Using the spin of an open shell in a 2-RDM bound: 6 electrons in 7 orbitals of BeAs⁻ at 3.30 Å

BeAs⁻, with its nuclei 3.30 Å apart along z. We keep 6 electrons in 7 localized ROHF/def2-SVP orbitals of the triplet, and freeze the other 32. Filled in the mean field: 1 = s(Be), 2 = px(As). Half filled: 3 = σ(Be–As), 4 = py(As). Empty: 5 = px(Be), 6 = py(Be), 7 = σ*(Be–As).

H = Σ h_pq E_pq + ½ Σ (pq|rs)(E_pq E_rs − δ_qr E_ps), where E_pq = a_p†a_q + b_p†b_q, and a and b annihilate up and down electrons. Our bounds are for this finite model, defined by these rounded integrals, with h_pq = h_qp, (pq|rs) = (qp|rs) = (rs|pq) and all others zero. Repulsion integrals under 2 were replaced by their mean field. All energies are in millihartree.
h11 = −1090, h22 = −1303, h33 = −1319, h44 = −1318, h55 = −977, h66 = −972, h77 = −1043, h13 = −103, h17 = −89, h25 = 49, h37 = 70, h46 = 26
(11|11) = 327, (11|22) = 150, (11|33) = 177, (11|44) = 148, (11|55) = 327, (11|66) = 330, (11|77) = 314, (22|22) = 355, (22|33) = 305, (22|44) = 321, (22|55) = 160, (22|66) = 153, (22|77) = 194, (33|33) = 333, (33|44) = 310, (33|55) = 181, (33|66) = 179, (33|77) = 226, (44|44) = 370, (44|55) = 154, (44|66) = 153, (44|77) = 193, (55|55) = 357, (55|66) = 322, (55|77) = 312, (66|66) = 363, (66|77) = 314, (77|77) = 345
(12|12) = 2, (13|13) = 17, (15|15) = 68, (16|16) = 69, (17|17) = 57, (23|23) = 19, (24|24) = 21, (25|25) = 11, (27|27) = 4, (34|34) = 19, (35|35) = 3, (36|36) = 3, (37|37) = 42, (46|46) = 5, (47|47) = 4, (56|56) = 19, (57|57) = 19, (67|67) = 19
(11|13) = −20, (11|25) = 25, (11|37) = 53, (11|46) = 16, (22|13) = 31, (22|17) = 20, (22|25) = −36, (22|37) = −54, (22|46) = −19, (33|13) = 33, (33|17) = 22, (33|25) = −23, (33|37) = −51, (33|46) = −15, (44|13) = 32, (44|17) = 20, (44|25) = −31, (44|37) = −57, (44|46) = −25, (55|13) = −15, (55|17) = 16, (55|25) = 27, (55|37) = 47, (55|46) = 14, (66|13) = −16, (66|17) = 16, (66|25) = 24, (66|37) = 49, (66|46) = 18, (77|17) = 28, (77|25) = 16, (77|37) = 40, (77|46) = 10
(12|15) = 11, (12|23) = 3, (12|57) = 3, (13|17) = 23, (13|25) = −6, (13|37) = −14, (13|46) = −4, (14|16) = 7, (14|34) = 3, (14|67) = 2, (15|23) = 2, (15|27) = 2, (15|35) = −7, (15|57) = 11, (16|34) = 3, (16|36) = −7, (16|47) = 2, (16|67) = 11, (17|37) = −2, (23|27) = −6, (23|35) = −2, (23|57) = 4, (24|26) = −2, (24|45) = −4, (25|37) = 17, (25|46) = 6, (26|56) = 3, (27|35) = 2, (27|57) = 2, (34|47) = −6, (34|67) = 3, (35|57) = 4, (36|67) = 5, (37|46) = 11

How cheaply can we narrow the window on the energy E of the lowest triplet, and how much comes from its spin alone? The variational 2-RDM (two-electron reduced density matrix) lower bound, or bootstrap, is a semidefinite program. Its unknowns are the one- and two-body moments (expectation values), and it minimizes ⟨H⟩ under conditions that the true state meets. The moments that it finds, the minimizer, need not be those of any state. They can be taken real, and averaged over spin rotations and the changes of orbitals' signs that leave H unchanged. For an open shell, averaging over rotations makes the program smaller but the bound weaker. We start with the sum rules ⟨N⟩ = 6, ⟨E_pq N⟩ = 6⟨E_pq⟩ and ⟨S²⟩ = 2, and with ⟨O†O⟩ ≥ 0 for every O that removes two electrons (the P condition), adds two (Q) or moves one (G). Our plan from the start is to take the state with Sz = S in place of the average over rotations. In the first step we compare that with some cheap conditions, and then we set a target for the gap. At each later step we try further conditions, going on to larger ones, up to a limit, if none gains much. We shortlist them by their results, and from that list keep the cheapest that meets the target, or else the cheapest that gains at least three quarters as much as the best.

For orbital 1, say, α1 = a1†a1, β1 = b1†b1, α1′ = 1 − α1, n1 = E11, m1 = 2 − n1, q1 = n1 − 1, S1 is its spin, and z1, s1 and d1 project on zero, single and double occupation. A configuration lists the number of electrons in each orbital. The upper bound comes from a truncated configuration-interaction (CI) trial state, here CI in the configurations 2121000, 0121020, 0121200, 2111001, 0121002, 2101002, 2021100, 1111020, 1111200, 0221100, 0122010 and 2011101, at −4057.33. Its main configurations, with their weights rounded down, are 2121000 90.7%, 0121020 3.1%, 0121200 3.1%, 0121002 0.91%, 2111001 0.66%, 2101002 0.47%. We build several such states with the help of full CI, which is affordable here, and pick one with a small error. Full CI also guides the search, by showing how much is left to gain. Numbers are computed in floating point unless they are called proved. Proved bounds are rounded outwards. Unproved energies and gains can be off by 1 in their last digit, as we round them so that they add up. Working uses the printed numbers, an expectation value given without working uses the unrounded moments, and a 0 may be a small number rounded.

Step 1. P, Q and G give −4077.28, which leaves a gap of 19.95. We show a few of the moments, rounded, in units of 10⁻³. We mostly pick ones that differ a lot from the trial state's, or that a test below depends on.
moment | meaning | trial state | minimizer
d7 | σ*(Be–As) doubly occupied | 14 | 49
m3 | holes in σ(Be–As) | 20 | 445
q2 | excess electrons in px(As) | −3 | 184
z3 | σ(Be–As) empty | 5 | 17
m3n7 | holes in σ(Be–As) times electrons in σ*(Be–As) | 26 | 187
S3·S7 | spin correlation of σ(Be–As) and σ*(Be–As) | −1 | −34
E73 | an electron from σ(Be–As) to σ*(Be–As) | 59 | 106
Against the trial state, the minimizer changes the terms of H that move no electrons by +30.4. Among the others, it saves most on moving an electron from σ(Be–As) to σ*(Be–As) (−16.1), then a pair from s(Be) to σ*(Be–As) (−7.3).

In this step we search separately for inequalities that involve the total spin, and reserve up to two numbered tests for them, even if other kinds of test promise more. To find the other numbered tests, we scan thousands of simple inequalities at the minimizer, and pick a few that it breaks, favouring short ones with a large estimated gain.

(1) While σ*(Be–As) holds one electron, the other orbitals have spin ½ or 3/2, to make 1 in all. Then S7·S = ½(S² + S7² − (S − S7)²) is 1 or −½. So S7·S ≥ −½ s7.
⟨S7·S⟩ = ⟨¾ s7 + S1·S7 + S2·S7 + S3·S7 + S4·S7 + S5·S7 + S6·S7⟩ = ¾(20) + 1 + (−17) + (−34) + (−19) + (−1) + 0 = −55
⟨½ s7 + S7·S⟩ = ½(20) + (−55) = −45, which is impossible. The trial state gives 1.2.

(2) X = α3′ + β3′ − α7 takes integer values, so X(X − 1) ≥ 0.
⟨½X(X − 1)⟩ = ⟨α7 + α3′β3′ − α3′α7 − β3′α7⟩ = 59 + 17 − 58 − 35 = −17, which is impossible. The trial state gives 9.2.

(3) X = q2 + q4, the electrons in px(As) and py(As) less 2, takes integer values, so X² ≥ X.
⟨X⟩ = ⟨q2 + q4⟩ = 184 + 159 = 343
⟨X²⟩ = ⟨2 − s2 − s4 + 2 q2q4⟩ = 2000 − 808 − 838 + 2(−53) = 248
⟨½X(X − 1)⟩ = ½(248) − ½(343) = −47.5, which is impossible. The trial state gives 4.2.

Erdahl's T1 condition is ⟨O†O + OO†⟩ ≥ 0 for any sum O of products of three annihilators. The three-body terms cancel. T2 is like T1, but for products of a creator followed by two annihilators. T2′ extends T2 by letting each of its two squares add its own single annihilators, on any of the same orbitals, to O. Braces limit O to some orbitals. Three sets in braces give the orbitals for each of O's three factors.
A condition's cost is its number of Lagrange multipliers: one for an equation or inequality, and r(r + 1)/2 for each spin block with r rows, which makes 3724 for P, Q and G. Its least eigenvalue is that of its matrix at the current minimizer, in the moments' units, with a row for each distinct product of operators. Its gain is the rise in the bound when we add it and solve again.
Instead of averaging over rotations, we can take the member |ψ⟩ of the multiplet with Sz = S. Its up and down moments are then separate unknowns, the sum rules say that N↑ − 4, N↓ − 2 and S₊ = Σ a_p†b_p annihilate it, and each block has one change in Sz instead of one spin.
To search for good orbitals for a type of condition, we estimate the gains of many choices, solve with up to three of the most promising, and list the best. Other candidates may just take the orbitals of a numbered test. In all we solve with 14 conditions, and list 9.
condition | cost | least eigenvalue | gain
(1) alone | 1 | – | 0.39
(1) for every choice of orbitals | 7 | – | 0.59
(3) for every choice of orbitals | 21 | – | 0.34
(2) for every choice of orbitals | 42 | – | 0.56
T2′ on {1,3,7} | 606 | −50 | 2.68
T2 on {1,7}†{1,3,4}{1,6,7} | 731 | −28 | 1.34
T1 on {1,2,3,5,7} | 875 | −31 | 1.53
T1 on {1,2,3,4}{1,2,3,4}{2,3,4,5,6,7} | 2599 | −28 | 1.72
P, Q and G for Sz = S | 10675 | – | 7.93
Taking Sz = S gains most in this table, but we put a low cap on the others' cost. Adding all of T1 instead would gain 4.64 at a cost of 6958. As planned, we take Sz = S from now on, and the gap falls to 12.02. We set a target of 4.

Step 2. The unit is now 10⁻⁴.
moment | meaning | trial state | minimizer
m3 | holes in σ(Be–As) | 204 | 2451
m1n7 | holes in s(Be) times electrons in σ*(Be–As) | 367 | 1432
α2 − β2 | spin density of px(As) | 9920 | 8856
α3 − β3 | spin density of σ(Be–As) | 67 | 1848
E73 | an electron from σ(Be–As) to σ*(Be–As) | 589 | 824

The negative eigenvalues of the whole T2 matrix, over spin orbitals, add up to −15883 in those units, with most weight on products of the orbitals 7†37 (4%), 1†17 (3%), 7†17 (3%) and 1†13 (3%).

Spin-resolved P, Q and G count only the part of O|ψ⟩ whose spin equals its Sz = M ≥ 0. With O′ = [S₊, O] and O″ = [S₊, O′], its squared norm is ⟨O†O⟩ − ⟨O′†O′⟩/(2M + 2) + ⟨O″†O″⟩/(2(2M + 2)(2M + 3)).
(4) O = 18 b1a7 + b1a3 leads to M = 1, and has O′ = b3b1 + 18 b7b1 and O″ = 0.
⟨O†O⟩ = ⟨1 − β1′ − α3′ + 324 α7 + β1′α3′ − 324 β1′α7 + 36 a7†a3 − 36 a7†a3β1′⟩ = 10000 − 1115 − 302 + 324(482) + 258 − 324(456) + 36(−185) − 36(−26) = 11541
⟨O′†O′⟩ = ⟨1 − β1′ − β3′ + 324 β7 + β1′β3′ − 324 β1′β7 + 36 b7†b3 − 36 b7†b3β1′⟩ = 10000 − 1115 − 2149 + 324(539) + 530 − 324(318) + 36(1008) − 36(1) = 115122
So the part with that spin has a squared norm proportional to 4⟨O†O⟩ − ⟨O′†O′⟩ = 4(11541) − 115122 = −68958, which is impossible. The trial state gives 59422. Mixing in 68958/128380 ≈ 54% of the trial state would repair it, so alone it can close at most that much of the gap.

(5) X = β5 + α6 + β7 − α1′ takes integer values, so X(X − 1) ≥ 0.
⟨½X(X − 1)⟩ = ⟨α1′ − α1′β5 − α1′α6 − α1′β7 + β5α6 + β5β7 + α6β7⟩ = 967 − 420 − 445 − 286 + 17 + 23 + 64 = −80, which is impossible. The trial state gives 14.4. So alone it can close at most 80/94.4 ≈ 85% of the gap.

We can ask that a few orbitals have a positive reduced density matrix, with only the electron numbers and spins that the other orbitals can complete. Its higher moments are new unknowns, shared with any other condition on those orbitals.
We solve with 10 conditions, and list 8.
condition | cost | least eigenvalue | gain
(5) alone | 1 | – | 0.06
(4) alone | 1 | – | 0.09
T2′ on {1,7} | 216 | −77 | 0.20
density matrix of {1,3,7} | 218 | – | 3.50
density matrices of {1,2,7}, {1,3,7}, {1,4,7} and {1,6,7} | 872 | – | 3.58
spin-resolved P | 1687 | −76 | 0.31
spin-resolved Q | 1687 | −7.4 | 0.04
spin-resolved G | 7301 | −150 | 0.74
We keep the density matrix of {1,3,7}, and the gap falls to 8.52.

Step 3.
moment | meaning | trial state | minimizer
m3 | holes in σ(Be–As) | 204 | 3111
m1n7 | holes in s(Be) times electrons in σ*(Be–As) | 367 | 1025
m3q4 | holes in σ(Be–As) times excess electrons in py(As) | 0 | 928
α2 − β2 | spin density of px(As) | 9920 | 8411
α3 − β3 | spin density of σ(Be–As) | 67 | 2626

The negative eigenvalues of T1 add up to −2060, led by 116 (8%), 115 (8%), 234 (7%) and 117 (6%). Those of T2 add up to −10063, led by 1†15 (3%), 1†11 (3%), 1†16 (2%) and 6†46 (2%).

(6) This tests the amplitude for moving an electron from σ(Be–As) to σ*(Be–As) with the T1 operators u = b3a4b4, v = a4b4b7 and w = a2b2b3, writing (u,v) for ⟨u†v + vu†⟩.
(u,u) = ⟨β3α4β4 + β3′α4′β4′⟩ = ⟨β3′ − β3′α4 − β3′β4 + α4β4⟩ = 2868 − 2773 − 975 + 844 = −36, which is already impossible
(v,v) = ⟨α4β4β7 + α4′β4′β7′⟩ = ⟨1 − α4 − β4 − β7 + α4β4 + α4β7 + β4β7⟩ = 10000 − 9822 − 1013 − 456 + 844 + 422 + 56 = 31
(w,w) = ⟨α2β2β3 + α2′β2′β3′⟩ = ⟨β3′ + α2β2 − α2β3′ − β2β3′⟩ = 2868 + 1264 − 2757 − 1361 = 14
(u,v) = ⟨−b7†b3 + b7†b3α4 + b7†b3β4⟩ = −911 + 923 + 40 = 52
(u,w) = ⟨a4†b4†b2a2⟩ = 11
(v,w) = 0
For O = 5u − 3v − w, (O,O) = 25(−36) + 9(31) + 14 − 30(52) − 10(11) + 6(0) = −2277, which is impossible. The trial state gives 216.

(7) X = β5 + β6 + β7 − α1′ takes integer values, so X(X − 1) ≥ 0.
⟨½X(X − 1)⟩ = ⟨α1′ − α1′β5 − α1′β6 − α1′β7 + β5β6 + β5β7 + β6β7⟩ = 869 − 419 − 421 − 209 + 63 + 25 + 13 = −79, which is impossible. The trial state gives 22.3. So alone it can close at most 79/101.3 ≈ 78% of the gap.

We solve with 21 conditions, and list 12. From a long list like this one we also drop some at random, but never the best of all.
condition | cost | least eigenvalue | gain
(6) alone | 1 | – | 0.06
(7) alone | 1 | – | 0.08
density matrix of {1,2,5} | 218 | – | 0.14
spin-resolved Q | 1687 | −15 | 0.04
spin-resolved P | 1687 | −50 | 0.18
T2′ on {1,2,5} | 1896 | −67 | 0.08
T2 on {5,6}†{2,4,5}{2,4,5,6} | 1962 | −93 | 0.19
spin-resolved G | 7301 | −108 | 0.58
T1 on {1,2,3,5,6,7} | 8610 | −136 | 1.48
T2′ on {1,5,6,7} | 9912 | −89 | 1.45
all of T1 | 23016 | −153 | 3.05
T2′ on {1,5,6,7}†{1,5,6,7}{1,3,5,6,7} | 23102 | −138 | 2.21
We keep all of T1, and the gap falls to 5.47.

Step 4.
moment | meaning | trial state | minimizer
m3 | holes in σ(Be–As) | 204 | 2015
q2 | excess electrons in px(As) | −28 | 702
α2 − β2 | spin density of px(As) | 9920 | 8993
α3 − β3 | spin density of σ(Be–As) | 67 | 1442
E73 | an electron from σ(Be–As) to σ*(Be–As) | 589 | 762
Against the trial state, the minimizer changes the terms of H that move no electrons by +14.9. Among the others, it saves most on moving an electron from σ(Be–As) to σ*(Be–As) (−6.8), then an electron from px(As) to px(Be) (−2.3).

The whole T1 matrix has hardly any negative part. The negative eigenvalues of T2 add up to −3116, led by 1†15 (4%), 7†37 (4%), 1†16 (3%) and 1†13 (3%).

(8) O = a5a6 leads to M = 0, and has O′ = a6b5 + b6a5 and O″ = −2 b6b5.
⟨O†O⟩ = ⟨α5α6⟩ = 7
⟨O′†O′⟩ = ⟨β5α6 + α5β6 − 2 a5†b6†b5a6⟩ = 38 + 43 − 2(−37) = 155
⟨O″†O″⟩ = ⟨4 β5β6⟩ = 4(50) = 200
So the part with that spin has a squared norm proportional to 12⟨O†O⟩ − 6⟨O′†O′⟩ + ⟨O″†O″⟩ = 12(7) − 6(155) + 200 = −646, which is impossible. The trial state gives 0.

We solve with 10 conditions, and list 9.
condition | cost | least eigenvalue | gain
(8) alone | 1 | – | 0.05
density matrix of {1,2,5} | 218 | – | 0.09
spin-resolved Q | 1687 | 0 | 0.00
spin-resolved P | 1687 | −60 | 0.07
spin-resolved G | 7301 | −38 | 0.33
T1 on {1,2,3,4,5,6} | 8610 | 1.0 | 0.00
T2 on {1,2,4,5,6}†{1,4,5,6}{2,4,5,6} | 29940 | −49 | 0.14
T2′ on {1,3,5,6,7} | 36960 | −87 | 0.69
T2 on {1,4,5,6,7}†{1,3,4,6,7}{1,3,5,6,7} | 65970 | −63 | 0.33
We keep T2′ on {1,3,5,6,7}, and the gap falls to 4.78.

In one more step we solve with 5 conditions, but the one that we would keep narrows the gap by only 6%. We stop without it.

The bound falls short of the target. All three spin-resolved conditions, in place of our additions, would leave 11.12. Leaving out each addition in turn would lose 0.21, 1.19 and 0.69. For comparison, P, Q and G for Sz = S would leave 7.88 with all of T1 at a cost of 23016, or 1.92 with all of T2′ at a cost of 276276.

For the conditions that we kept, the Lagrange multipliers write H as a constant plus terms with nonnegative expectation values (a sum-of-squares certificate, too long to print). Rounding them and the trial state, checking in exact arithmetic and rounding the result outwards proves −4062.12 ≤ E ≤ −4057.33.
Evaluating the certificate in the trial state shows where the remaining gap is, rounded so as to add up: 0.29 in P, 0.09 in Q, 2.41 in G, 0.42 in the density matrix of {1,3,7}, 0.88 in all of T1 and 0.69 in T2′ on {1,3,5,6,7}. Full CI gives −4059.00, so 1.67 of the gap is the trial state's own error.